Bounds on the magnetization curve of the spin-1/2 Heisenberg antiferromagnet on the plaquette square lattice, J = (1/2, 1)

Spins 1/2 sit on the infinite plaquette square lattice. Its 2D cell has four sites (A1 to A4), and A2(0,−1) is A2 shifted by (0,−1) cells. Each cell's eight bonds form two symmetry classes:
class 1, J₁ = 1/2: A1–A2, A1–A4, A2–A3, A3–A4 (making squares)
class 2, J₂ = 1: A1–A2(0,−1), A1–A4(−1,0), A2–A3(−1,0), A3–A4(0,1) (making squares)
H = Σ J Sᵢ·Sⱼ − h Σ Sᶻᵢ counts each bond once, with ħ = 1. Bound the ground-state energy per site e at every h ≥ 0, and the field h* at which all spins become polarized.

Decimal bounds and ranges are rounded outwards (lower ends down, upper ends up). Gaps come from the rounded bounds.

Let c₁, c₂ be the mean of ⟨S·S⟩ over each class, and m that of ⟨Sᶻ⟩. Then e = (1/2)c₁ + c₂ − hm. A piece with total spin T has Tᶻ ≤ T, so any rising line under its levels, plotted against T, is an operator inequality in Tᶻ. Averaged over the piece's symmetry copies, it holds for these means in any state. S₁, S₂, … are a piece's spins as listed, and a sum of spins shares its letter with its quantum number.

The bond A1–A2 has levels −3/4, 1/4 at T = 0, 1, so c₁ ≥ max[−3/4, 2m − 3/4].
The bond A1–A2(0,−1) likewise gives c₂ ≥ max[−3/4, 2m − 3/4].
(a) On the three-arm star {A1, A2, A2(0,−1), A4(−1,0)}, K = S₂+S₃+S₄ and T = S₁+K give S₁·K = (1/2)T(T+1) − (1/2)K(K+1) − 3/8. Its lowest level for each T is −3/4, −5/4, 3/4 at T = 0, 1, 2, and Tᶻ averages to 4m. So
  c₁ + 2c₂ ≥ max[−5/4, 8m − 13/4].
(b) On the square {A1, A3(−1,0), A2, A4(−1,0)} (opposite corners first), K = S₁+S₂, L = S₃+S₄ and T = K+L give K·L = (1/2)T(T+1) − (1/2)L(L+1) − (1/2)K(K+1). Its lowest level for each T is −2, −1, 1 at T = 0, 1, 2, and Tᶻ averages to 4m. So
  2c₁ + 2c₂ ≥ max[−2, 4m − 2, 8m − 3].
(c) The square {A1, A3(−1,−1), A2(0,−1), A4(−1,0)} (opposite corners first) has the levels of (b), and Tᶻ averages to 4m. So
  4c₂ ≥ max[−2, 4m − 2, 8m − 3].

Minimizing e under these, with c₁ ≤ 1/4, c₂ ≤ 1/4 and |m| ≤ 1/2, gives a broken line:
h | optimal c₁, c₂ | optimal m | e ≥
0 to 3/2 | −5/12, −5/12 | 1/12 | −5/8 − (1/12)h
3/2 to 3 | −1/4, −1/4 | 1/4 | −3/8 − (1/4)h
above 3 | 1/4, 1/4 | 1/2 | 3/8 − (1/2)h
As e is concave in h, and its slope is at least −1/2, only the corners need proof, each by a positive combination of the inequalities:
  h = 0: e = (1/2)(c₁ + 2c₂) ≥ −5/8
  h = 3/2: e = (1/2)(c₁ + c₂ − 2m) + (1/2)(c₂ − m) ≥ −1/2 − 1/4 = −3/4
  h = 3: e = (1/2)(c₁ − 2m) + (c₂ − 2m) ≥ −3/8 − 3/4 = −9/8

Trial states give upper bounds. In the cone state the spins have azimuth 0° at A1, 180° at A2, 0° at A3, 180° at A4 in every cell, and one polar angle θ. So e ≤ −(3/8) sin²θ + (3/8) cos²θ − (1/2)h cos θ, which is least at cos θ = (1/3)h, up to 1.
State 1 has each class-2 square at its lowest level with T = Tᶻ = 0: c₁ = 0, c₂ = −1/2 and m = 0, so e ≤ −1/2.
State 2 has each class-2 square at its lowest level with T = Tᶻ = 1, shared equally by its sites: c₁ = 1/16, c₂ = −1/4 and m = 1/4, so e ≤ −7/32 − (1/4)h.
State 3 has all spins up: c₁ = 1/4, c₂ = 1/4 and m = 1/2, so e ≤ 3/8 − (1/2)h.

The pieces are added one at a time below. Gaps are relative to 0.500, the size of the trial energy at h = 0. The last column is what the inequalities allow once e is at most the trial energy, before that is rounded.
h | e ≥ from bonds | with (a) | with (b) | with (c) | e ≤ | gap | m over its saturated value
0 | −1.125 | −0.625 | −0.625 | −0.625 | −0.500 (state 1) | 25% | ≤ 0.34
0.5 | −1.125 | −0.709 | −0.688 | −0.667 | −0.500 (state 1) | 33% | ≤ 0.50
1 | −1.125 | −0.792 | −0.750 | −0.709 | −0.500 (state 1) | 42% | ≤ 0.63
1.5 | −1.125 | −0.875 | −0.813 | −0.750 | −0.593 (state 2) | 31% | ≤ 0.71
2 | −1.125 | −0.959 | −0.875 | −0.875 | −0.718 (state 2) | 31% | 0.09 to 0.82
2.5 | −1.125 | −1.042 | −1.000 | −1.000 | −0.895 (cone) | 21% | 0.29 to 0.92

Above h = 3 the lower bound equals the polarized state's energy, so h* ≤ 3. The cone is lower than that state up to h = 3. So h* = 3 exactly.